Weighted clusters for the spin-1/2 Heisenberg model on a bond-depleted checkerboard lattice, J = (0.8, 1, 1, 0.5)

Spins 1/2 sit on an infinite checkerboard lattice with 1/6 of its bonds removed. Its 2D cell has four sites (A, B1, B2, C), and B1(−1,0) is B1 shifted by (−1,0) cells. Each cell's ten bonds form four symmetry classes:
class 1, J₁ = 0.8: A–B1, A–B1(−1,0), A–B2(0,1), A–B2(−1,1) (making one-dimensional strands)
class 2, J₂ = 1: B1–C, B1–C(−1,0), B2–C, B2–C(−1,0) (making one-dimensional strands)
class 3, J₃ = 1: B1–B2 (making dimers)
class 4, J₄ = 0.5: A–A(1,0) (making chains)
H = Σ J Sᵢ·Sⱼ counts each bond once, with ħ = 1. Bound the ground-state energy per site, e.

Bounds are rounded outwards (lower ones down, upper ones up). Unless stated otherwise, gaps and percentages come from the printed numbers.

Let c₁, c₂, c₃, c₄ be the means of ⟨S·S⟩ over each class. Then e = 0.8 c₁ + c₂ + 0.25 c₃ + 0.125 c₄. Adding angular momenta shows 4c₁ ≥ −3/2 on a four-arm star (A, B1, B1(−1,0), B2(0,1), B2(−1,1)), 4c₂ ≥ −3/2 on a four-arm star (C, B1, B2, B1(1,0), B2(1,0)), 2c₁ + c₄ ≥ −3/4 on a triangle (A, B1, A(1,0)) and 2c₂ + c₃ ≥ −3/4 on a triangle (B1, B2, C). Multiplying by 0.1375, 0.125, 0.125 and 0.25 and summing gives e ≥ −0.6750.

Any state bounds e from above. These repeat a unit along the given cell vectors, perhaps with commuting or disjoint gates on top, so that interval arithmetic can evaluate them on the infinite lattice.
optimized unit | repeated by | e ≤
four unentangled spins | (1,0) (0,1) | −0.3562
four spins with 10 commuting gates exp(−iθSᶻSᶻ), one a bond, in local axes | (1,0) (0,1) | −0.4962
one 16-site cluster | (3,−1) (1,1) | −0.4779
one 16-site cluster joined by four 4-site gates | (3,−1) (1,1) | −0.5088

For Anderson's cluster bound, spread one cell's total couplings, 3.2 for c₁, 4 for c₂, 1 for c₃ and 0.5 for c₄, over the matching terms in a cluster, to make an operator W. Averaged over its symmetry copies, ⟨W⟩ = 4e in the ground state, so e ≥ λ/4 for its lowest eigenvalue λ. The weights can be tuned, and other terms added with weights that cancel over equivalent places, since neither changes that average. These are six of 49 clusters tried with tuned weights, each the best trade-off of bound and simplicity in its size range, except V, picked as a weaker contrast:
I, B1 with its five neighbours and one further site: B1, B2, A, A(1,0), B2(0,1), C, C(−1,0)
II, a class-2 bond with its six neighbours and one further site: B1, C, B2, C(−1,0), A(1,0), B1(1,0), A, B2(1,0), C(1,0)
III, B1 with its five neighbours and five further sites: B1, B2, A, A(1,0), B2(0,1), C, C(−1,0), B1(1,0), B1(−1,0), B2(1,0), B2(−1,0)
IV, B1 with its five neighbours and seven further sites: B1, B2, A, A(1,0), B2(0,1), C, C(−1,0), B1(1,0), B1(−1,0), B2(1,0), B2(−1,0), B2(1,1), B2(−1,1)
V, C with its four neighbours and eight further sites: C, B1, B2, B1(1,0), B2(1,0), A(1,0), A(1,−1), C(1,0), C(−1,0), A, A(0,−1), A(2,0), A(2,−1)
VI, a class-1 bond with its eight neighbours and four further sites: A, B1, A(1,0), B2(0,1), B1(−1,0), C(−1,0), A(−1,0), B2(−1,1), B2, C, B1(1,0), C(−1,1), B2(−1,0), B2(1,0)

The table has certified lower bounds on e, with the number of free weights in brackets. The gap is from a row's best bound to the best trial state's energy, relative to that energy's magnitude, 0.5088.
cluster | sites | bonds by class | equal weights | tuned weights | added pair terms | added four-site terms | gap | seconds
I | 7 | 4+4+1+1 | −0.6820 | −0.5920 (2) | none free | none free | 16% | <0.1
II | 9 | 3+8+2+1 | −0.6840 | −0.5867 (10) | −0.5784 (21) | −0.5759 (163) | 13% | 12
III | 11 | 6+8+3+1 | −0.6038 | −0.5759 (6) | −0.5737 (11) | −0.5717 (76) | 12% | 2
IV | 13 | 8+8+3+1 | −0.5888 | −0.5595 (7) | −0.5520 (20) | not run | 8.5% | 2
V | 13 | 8+8+2+4 | −0.5774 | −0.5733 (2) | −0.5675 (6) | not run | 12% | 0.8
VI | 14 | 9+10+3+2 | −0.6178 | −0.5627 (20) | −0.5536 (60) | not run | 8.8% | 21
On IV, tuned weights close 37% of the gap from −0.5888 and added pair terms 9.4%. The 13 sites of IV beat the 14 of VI by 0.0016.

Number the sites of IV from 1 to 13. Each row's terms share its weight evenly.
for | terms | equal weight | mean in a ground state of that W | tuned weight
c₁ | 1–3, 1–4 | 0.8 | −0.166 | 1.78
c₁ | 3–5, 4–5 | 0.8 | −0.264 | 0.56
c₁ | 3–9, 4–8 | 0.8 | −0.317 | 0.4
c₁ | 3–13, 4–12 | 0.8 | −0.509 | 0.46
c₂ | 1–6, 1–7 | 1 | −0.445 | 1.86
c₂ | 2–6, 2–7 | 1 | −0.486 | 0.77
c₂ | 6–8, 7–9 | 1 | −0.110 | 0.65
c₂ | 6–10, 7–11 | 1 | 0.017 | 0.72
c₃ | 1–2 | 1/3 | 0.226 | 0.59
c₃ | 8–10, 9–11 | 2/3 | −0.588 | 0.41
c₄ | 3–4 | 0.5 | −0.019 | 0.5
Equal weights let c₂ be −0.486 on 2–6 but 0.017 on the equivalent 6–10. Tuning gives these two terms the weights 0.39 and 0.36, and both means become −0.339 in a mixture of the tuned W's lowest states. For total Sᶻ = 1/2, 3/2, 5/2, 7/2, 9/2, W's lowest levels are −2.2378, −2.2378, −2.2378, −1.7503, −1.1430, and no other sector goes below the least of them. With these rounded weights, interval Cholesky factorization proves W ≥ −2.2379, so e ≥ −0.5595.

That optimum still tells apart operators that the lattice makes equivalent. Added terms equalize the sets (a), (b) and (c) in turn, each the best of up to four tried, using four of the 13 further free weights.
set | added terms | mean just before its turn | weight
(a) | S·S on 1–12, 1–13 | 0.159 | −0.22
(a) | S·S on 5–8, 5–9 | 0.215 | 0.22
(b) | S·S on 1–8, 1–9 | 0.182 | −0.313
(b) | S·S on 2–10, 2–11 | 0.223 | 0.086
(b) | S·S on 5–12, 5–13 | 0.218 | 0.227
(c) | S·S on 1–5 | 0.200 | −0.177
(c) | S·S on 8–12, 9–13 | 0.231 | 0.177
The eleven earlier weights are now 1.788, 0.509, 0.435, 0.468, 1.918, 0.787, 0.574, 0.721, 0.642, 0.358, 0.5. With this rounding, W ≥ −2.2174, so e ≥ −0.5544, a gain of 0.0051. With unrounded weights, the three steps bring 53.4%, 28.3% and 18.3% of the gain. The table's −0.5520 comes from a separate certificate, with all 20 free weights tuned to seven decimals.

The best lower bound is the table's entry for IV with added pair terms, whose certificate isn't printed. So −0.5520 ≤ e ≤ −0.5088, which is 0.1526 to 0.1958 below the unentangled state's −0.3562. Diagonalizing 20 sites with periods (3,1) (2,−1) gives an uncertified −0.5515.
uncertified mean | optimum of cluster IV | best trial state | difference × coefficient in e
c₁ | −0.3473 | −0.3115 | 0.0286
c₂ | −0.3322 | −0.3279 | 0.0043
c₃ | 0.1529 | 0.1828 | 0.0075
c₄ | 0.1591 | 0.1806 | 0.0027
The last column adds up to 0.0431, which differs from cluster IV's gap of 0.0432 owing to rounding.

Retuning cluster IV, without added terms, at other values of J₄ gives these bounds, beside its uncertified means:
J₄ | e ≥ | c₁ | c₂ | c₃ | c₄
−0.1 | −0.5884 | −0.35 | −0.34 | 0.18 | 0.21
0.1 | −0.5781 | −0.35 | −0.34 | 0.18 | 0.20
0.3 | −0.5683 | −0.35 | −0.34 | 0.17 | 0.19
0.7 | −0.5523 | −0.34 | −0.34 | 0.15 | 0.12
0.9 | −0.5485 | −0.32 | −0.33 | 0.14 | 0.02
1.3 | −0.5635 | −0.17 | −0.30 | 0.01 | −0.38
Used as a trial state at another J₄, the original ground state has energy e + (0.25 c₄)(J₄ − 0.5), which can't be below that row's bound. Since e ≤ −0.5088, J₄ = 1.3 gives c₄ ≥ (−0.5635 + 0.5088)/0.2 ≥ −0.274.